The spectral gap from a supersymmetric partner

(a) On the line let W = 3x³/2 − (1/4)x|x| − 3x/2 and H₋ = −d²/dx² + W² − W′. Bound the gap Δ above its ground state.
(b) As in (a), with W = 3x³/2 − (1/2)x|x| − 3x/2.

Bounds are rounded outwards (lower ones down, upper ones up). Percentages come from the rounded numbers as printed.

(a) With Q = d/dx + W, H₋ = Q†Q annihilates the normalizable exp(−∫W). QQ† has the same spectrum without that zero, so Δ is the lowest level of H = QQ† = −d²/dx² + V, with V = W² + W′. V and its ground state are even, so only x > 0 is written. For x > 0, V = 9x⁶/4 − 3x⁵/4 − 71x⁴/16 + 3x³/4 + 27x²/4 − x/2 − 3/2.

The Bakry–Émery bound Δ ≥ inf 2W′ says nothing, as 2W′ = 9x² − x − 3 gets down to about −3.0.

For real w(x), integrating ‖ψ′ + wψ‖² by parts gives H = A†A + U, with A = d/dx + w and U = V + w′ − w² (w(0) = 0 leaves no boundary term). As A†A ≥ 0, Δ ≥ inf U, and a number lies under U if the difference can be written with no negative term.

With w = bx² + ax, U = 9x⁶/4 − 3x⁵/4 − (b² + 71/16)x⁴ + (3/4 − 2ab)x³ + (27/4 − a²)x² + (2b − 1/2)x + a − 3/2, and inf U is largest near a = 2.18 and b = −0.279. For w = 17x/8 − 3x²/16,
  w′ = 17/8 − 3x/8 and w² = 9x⁴/256 − 51x³/64 + 289x²/64
  U = 9x⁶/4 − 3x⁵/4 − 1145x⁴/256 + 99x³/64 + 143x²/64 − 7x/8 + 5/8
  U − 8/15 = (x − 1)²[(x − 1/5)²(9x²/4 + 93x/20 + 55/24) + 1141x²/4800 + 39x/1000] + 23x⁴/1280 + 7x³/960 ≥ 0
so Δ ≥ 8/15 > 0.533.

No orthogonality is needed for an upper bound on the partner. The state ψ = e^(−a²x²/2) has ⟨xⁿ⁺²⟩/⟨xⁿ⟩ = (n + 1)/(2a²) and ⟨x⟩ = 1/(√π·a), and kinetic energy a²/2. So ⟨H⟩ = a²/2 + 135/(32a⁶) − 3/(2√π·a⁵) − 213/(64a⁴) + 3/(4√π·a³) + 27/(8a²) − 1/(2√π·a) − 3/2, which has a minimum near a = 1.50, and a = 3/2 gives Δ ≤ 9/8 + 10/27 − 16/(81√π) − 71/108 + 2/(9√π) + 3/2 − 1/(3√π) − 3/2 < 0.664.

So 0.533 ≤ Δ ≤ 0.664, a gap of 20% of Δ itself. Numerically (uncertified) Δ ≈ 0.6528. On the same scale the lower bound misses it by 18%, and the upper by 1.7%.

(b) For x > 0, V = 9x⁶/4 − 3x⁵/2 − 17x⁴/4 + 3x³/2 + 27x²/4 − x − 3/2.

The Bakry–Émery bound Δ ≥ inf 2W′ says nothing, as 2W′ = 9x² − 2x − 3 gets down to about −3.1.

With w = ax, U = 9x⁶/4 − 3x⁵/2 − 17x⁴/4 + 3x³/2 + (27/4 − a²)x² − x + a − 3/2, and inf U is largest near a = 1.92. For w = 19x/10,
  w′ = 19/10 and w² = 361x²/100
  U = 9x⁶/4 − 3x⁵/2 − 17x⁴/4 + 3x³/2 + 157x²/50 − x + 2/5
  U − 3/10 = (x − 1/6)²[x(x − 7/6)²(9x/4 + 9/2) + (23/8)(x − 49/46)² + 1493/331200] + 3841x/43200 + 4799/518400 ≥ 0
so Δ ≥ 3/10 = 0.3.

The state ψ = e^(−a²x²/2) has ⟨xⁿ⁺²⟩/⟨xⁿ⟩ = (n + 1)/(2a²) and ⟨x⟩ = 1/(√π·a), and kinetic energy a²/2. So ⟨H⟩ = a²/2 + 135/(32a⁶) − 3/(√π·a⁵) − 51/(16a⁴) + 3/(2√π·a³) + 27/(8a²) − 1/(√π·a) − 3/2, which has a minimum near a = 1.46, and a = 3/2 gives Δ ≤ 9/8 + 10/27 − 32/(81√π) − 17/27 + 4/(9√π) + 3/2 − 2/(3√π) − 3/2 < 0.518.

So 0.300 ≤ Δ ≤ 0.518, a gap of 43% of Δ itself. Numerically (uncertified) Δ ≈ 0.5043. On the same scale the lower bound misses it by 41%, and the upper by 2.7%.